Is there a gap in a qutrit chain with the moves 02 ↔ 22 and 12 ↔ 21?

Each site of an infinite chain has the states |0⟩, |1⟩, |2⟩, and H = Σhᵢ, where hᵢ acts on 2 consecutive sites as P₁ + P₂ + 2P₃, with orthogonal projectors on
P₁: |02⟩ − |22⟩
P₂: 3|12⟩ − 2|21⟩
P₃: the span of |11⟩, |20⟩
Bound Δ, the infimum of the positive spectrum over all finite defects and domain walls between zero-energy states.

All bounds are rounded outwards (lower ones down, upper ones up). The percentage width comes from the printed bounds, as does the percentage after “at least”, which is rounded down.

The moves conserve the count N(1). Up to period 3, the repeating patterns on which no term acts are 0, 01 and 001.

Upper bounds. H maps a finite defect in such patterns only to other shapes and positions of it, and any positive level among these is at least Δ. A search of hundreds of defects for low levels gave these examples:
- …000 11 000… cannot move. On it H = 2.
- …000 2 1010… reaches more than 1000 shapes. Keeping 3, 10, 40, 200, 1000 of them, always adding the narrowest neighbour (widths up to 2, 4, 5, 7, 9), and minimizing ⟨H²⟩/⟨H⟩, which ignores zero modes, gives Δ ≤ 0.636, 0.363, 0.3436, 0.3425, 0.3425.

On 3 sites, h₁+h₂ splits the strings on which it acts into connected classes:
002 022 202 222: [[1,−1,0,0], [−1,2,0,−1], [0,0,5,−1], [0,−1,−1,2]]/2, characteristic polynomial 4x⁴ − 20x³ + 30x² − 14x + 1, eigenvalues 0.0866, 0.700, 1.55, 2.67
011 (and 3 more with this spectrum): 2
012 021 102 122 212 221: [[18,−12,0,0,0,0], [−12,21,0,0,0,−13], [0,0,13,−13,0,0], [0,0,−13,31,−12,0], [0,0,0,−12,26,−12], [0,−13,0,0,−12,21]]/26, characteristic polynomial x(13x − 7)(x − 1)(13x − 19)(26x² − 52x + 9), eigenvalues 0, (26 − √442)/26, 7/13, 1, 19/13, …
020 220: [[5,−1], [−1,5]]/2, eigenvalues 2, 3
111: 4
112 121 211: [[35,−6,0], [−6,13,−6], [0,−6,30]]/13, characteristic polynomial 169x³ − 1014x² + 1823x − 870, eigenvalues 0.753, 2.41, 2.84
120 210: [[35,−6], [−6,4]]/13, characteristic polynomial 13x² − 39x + 8, eigenvalues (39 − √1105)/26, (39 + √1105)/26

Lower bounds. Let εₘ be the least nonzero level of m consecutive terms with open ends. Terms more than 1 apart commute, so their products are ≥ 0, and ‖h‖ ≤ 2. Squaring the block and adding its translates, as Knabe did, then gives Δ ≥ (mεₘ − 2)/(m − 1), which no length below makes positive. More flexibly, a semidefinite program makes Σᵢⱼhᵢhⱼ/(m − |i − j|) − γΣhᵢ/m + Y⊗1 − 1⊗Y ≥ 0 on the block, where Y acts on the excited states of m − 1 terms, within each class of strings that they connect. Over all translates Y cancels and only distant products are missing, so H² ≥ γH and Δ ≥ γ.
m | largest matrix | εₘ ≥ | in the class of | unknowns in Y | γ | seconds
2 | 6 | 0.0865 | 002 | 4 | fails (≈ −0.82) | 0.03
3 | 16 | 0.0577 | 0012 | 42 | fails (≈ −0.026) | 0.07
4 | 40 | 0.0851 | 00012 | 321 | 0.326 | 0.5
5 | 120 | 0.0899 | 000012 | 2386 | 0.3409 | 7
6 | 336 | 0.0904 | 0000012 | – | not run | 0.4

What mattered at m = 4. Each version of that inequality is limited by a worst block state (uncertified), whose products at distance 0, 1, … add up to about the best γ, in units of its energy. With Y = 0 it has 11, 45, 37, 7% of its energy on successive terms, whereas Y forces equal shares.
version | % of its energy in the leading parts of h | products by distance | γ
Y = 0 | P₁: 82, P₂: 11, P₃: 7 | 1.075, −1.399, 0.134, 0.005 | none
no products beyond distance 1 | P₂: 56, P₃: 23, P₁: 21 | 1.234, −1.275 | none
full | P₂: 48, P₁: 30, P₃: 22 | 1.220, −1.063, 0.145, 0.024 | 0.326

So 0.3409 ≤ Δ ≤ 0.3425, a width of 0.47% of the upper bound. The level ε₆ ≤ 0.0905, with <1, 3, 15, 42, 34, 6% of its energy on successive terms, lies at least 73% below Δ: the ends put it inside the bulk gap.